A ring of 22 squares around 1/4 of a flux quantum

· A B · · ·
· C D E F G
· H I J K L
M N O ○ P Q
R S T U V ·

A flux f = 1/4 threads the hole ○, and the lettered unit squares are field-free, with Neumann walls. Bound the lowest eigenvalue λ₁ of the continuum magnetic Laplacian.

Bounds, including those on the difference between two levels, are rounded outwards (lower ones down, upper ones up). Gaps and that difference come from the printed bounds.

For an upper bound, let ψ have constant modulus, and let its phase change only across the strips from the hole to the outside: U of length 1; EJ and PQ of length 2; MNO of length 3. They add like resistors, to Σ1/length = 7/3, so λ₁ ≤ (π/2)²/(22×7/3) ≤ 0.0481.

From below, split ψ into its means on the squares and a remainder, which costs at least π². That gives 1/λ₁ ≤ 1/a + 1/π², where a is the lowest level of the squares' graph Laplacian, with the phase π/2 on TU. Less 0.0172, that matrix has these Gaussian pivots:

square | neighbours | diagonal | pivot
A | B C | 1.9828 | 1.983
B | A D | 1.9828 | 1.478
C | A D H | 2.9828 | 2.306
D | B C E I | 3.9828 | 2.527
E | D F J | 2.9828 | 2.587
F | E G K | 2.9828 | 2.596
G | F L | 1.9828 | 1.598
H | C I N | 2.9828 | 2.391
I | D H J O | 3.9828 | 2.839
J | E I K | 2.9828 | 1.981
K | F J L P | 3.9828 | 2.739
L | G K Q | 2.9828 | 1.718
M | N R | 1.9828 | 1.983
N | H M O S | 3.9828 | 2.896
O | I N T | 2.9828 | 1.910
P | K Q V | 2.9828 | 2.455
Q | L P | 1.9828 | 0.701
R | M S | 1.9828 | 1.359
S | N R T | 2.9828 | 1.391
T | O S U | 2.9828 | 1.057
U | T V | 1.9828 | 1.036
V | P U | 1.9828 | 0.0017

All 22 are positive, so a > 0.0172 and λ₁ ≥ 0.0171. On Crouzeix–Raviart triangles of diameter h:

h | edges | Liu's bound | linear Ritz | gap/Ritz | time
1 | 145 | 0.0191 | 0.0246 | 22% | 10 ms
1/2 | 554 | 0.0204 | 0.0227 | 10% | 20 ms
1/4 | 2164 | 0.02108 | 0.02196 | 4.0% | 50 ms
1/8 | 8552 | 0.02133 | 0.02169 | 1.7% | 0.2 s

Given Liu's bound on a higher level, Lehmann–Goerisch with quartic elements encloses two.

f | graph bound | given | λ₁ | λ₂ | strips' bound
1/10 | 0.00288 | λ₃ ≥ 0.378 | 0.003615 to 0.003616 | 0.2543 to 0.2544 | 3π²/3850 ≤ 0.00770
1/5 | 0.0111 | λ₃ ≥ 0.4 | 0.01408 to 0.01409 | 0.2245 to 0.2246 | 6π²/1925 ≤ 0.0308
1/4 | 0.0171 | λ₃ ≥ 0.411 | 0.02150 to 0.02152 | 0.2077 to 0.2078 | 3π²/616 ≤ 0.0481
3/10 | 0.0239 | λ₃ ≥ 0.421 | 0.02999 to 0.03000 | 0.1910 to 0.1911 | 27π²/3850 ≤ 0.0693
2/5 | 0.0379 | λ₃ ≥ 0.435 | 0.04756 to 0.04757 | 0.1618 to 0.1619 | 24π²/1925 ≤ 0.124
9/20 | 0.0431 | λ₃ ≥ 0.439 | 0.05412 to 0.05414 | 0.1522 to 0.1523 | 243π²/15400 ≤ 0.156
1/2 | 0.0450 | λ₃ ≥ 0.44 | 0.05667 to 0.05668 | 0.1487 to 0.1488 | 3π²/154 ≤ 0.193

At f = 1/2 they avoid crossing by 0.0920 to 0.0922, and the lower quartic state has these probabilities, in percent and uncertified:

  · 7.6 7.4   ·   ·   ·
  · 7.1 6.6 5.6 4.7 4.3
  · 6.2 5.7 4.9 3.8 3.5
5.7 5.2 4.3   ○ 1.7 2.4
5.4 4.5 2.7 0.5 0.2   ·